Building the Kantorovich potential of three electrons on 8 sites of a square lattice

A finite lattice model has three electrons, at most one per site. The sites are A (0,0), B (1,0), C (2,0), D (0,1), E (1,1), F (2,1), G (0,2), H (2,2):

  A B C
  D E F
  G   H

The screened pair energy 100 exp(−r/3)/r is rounded to w = 72, 44, 26, 21, 14 at squared distances r² = 1, 2, 4, 5, 8. The mean occupations are ρ = A 0.6, B 0.4, C 0.3, D 0.3, E 0.4, F 0.5, G 0.2, H 0.3. A plan is a mixture of configurations (lists of occupied sites) with these means, and V is the least mean repulsion of any plan. No quantum state with these occupations has less.

The pair energies are
   B  C  D  E  F  G  H
A 72 26 72 44 21 26 14
B    72 44 72 44 21 21
C       21 44 72 14 26
D          72 26 72 21
E             72 44 44
F                21 72
G                   26

Given any potential u on the sites, call a configuration's repulsion minus its sum of u its net energy. If c is the lowest of the 56 net energies, averaging gives V ≥ c + Σ u_i ρ_i. Start from u = 0. The lowest configurations are ACG, ACH, AGH, CGH, so V ≥ c = 26 + 26 + 14 = 66.

If every lowest configuration has at most k electrons in a set S, but ρ(S) > k, raising u on S by δ gains δ(ρ(S) − k), until a fuller configuration ties. Each step scans many sets for an S with a large gain. It lists the configurations that are lowest, then one that ties with them soonest and its present net energy.
1. S = ABCDEF has ρ = 2.5 but gets at most 2 from ACG, ACH, AGH, CGH. ACE has 3 there, at 114, so δ = 48. Now u = (48, 48, 48, 48, 48, 48, 0, 0), c = −30, V ≥ 90.
2. S = BEGH has ρ = 1.3 but gets 1 from ACE, ACG, ACH, BDF. BDH has 2 there, at 86 − 48 − 48 = −10, so δ = 20. Now u = (48, 68, 48, 48, 68, 48, 20, 20), c = −50, V ≥ 96.
3. S = EFH has ρ = 1.2 but gets at most 1 from ACE, ACG, ACH, BDF, BDH, BFG. AEH has 2 there, at 102 − 48 − 68 − 20 = −34, so δ = 16. Now u = (48, 68, 48, 48, 84, 64, 20, 36), c = −66, V ≥ 99.2.
4. S = AF has ρ = 1.1 but gets at most 1 from ACE, ACH, AEH, BDF, BDH, BFG. AFG has 2 there, at 68 − 48 − 64 − 20 = −64, so δ = 2. Now u = (50, 68, 48, 48, 84, 66, 20, 36), c = −68, V ≥ 99.4.

The lowest configurations can now be mixed into ρ, and such a plan attains the bound:
probability | configuration | repulsion | sum of u
0.3 | BDF | 44 + 44 + 26 = 114 | 182
0.2 | ACE | 26 + 44 + 44 = 114 | 182
0.2 | AEH | 44 + 14 + 44 = 102 | 170
0.1 | ACH | 26 + 14 + 26 = 66 | 134
0.1 | AFG | 21 + 26 + 21 = 68 | 136
0.1 | BFG | 44 + 21 + 21 = 86 | 154
Hence V = 0.3·114 + 0.2·114 + 0.2·102 + 0.1·66 + 0.1·68 + 0.1·86 = 99.4, which is 74.02 below the mean field, Σ_{i<j} w_ij ρ_i ρ_j = 173.42. Relative to that 74.02, the gap was 45% initially, 13% after step 1, 4.6% after step 2 and 0.27% after step 3.

Other starting points would have given:
trial potential | u, rounded | lowest | V ≥ | gap
the Hartree potential Σ_{j≠i} w_ij ρ_j | 96, 139, 115, 130, 148, 114, 86, 90 | BDH | 74.1 | 34%
the Fermi–Amaldi potential, 2/3 of Σ_{j≠i} w_ij ρ_j | 64, 93, 77, 86, 99, 76, 57, 60 | CDH | 76.5 | 31%
the potential of ρ less the one unit of charge nearest the site (its own first) | 67, 96, 65, 79, 105, 78, 44, 45 | BDF | 86.1 | 18%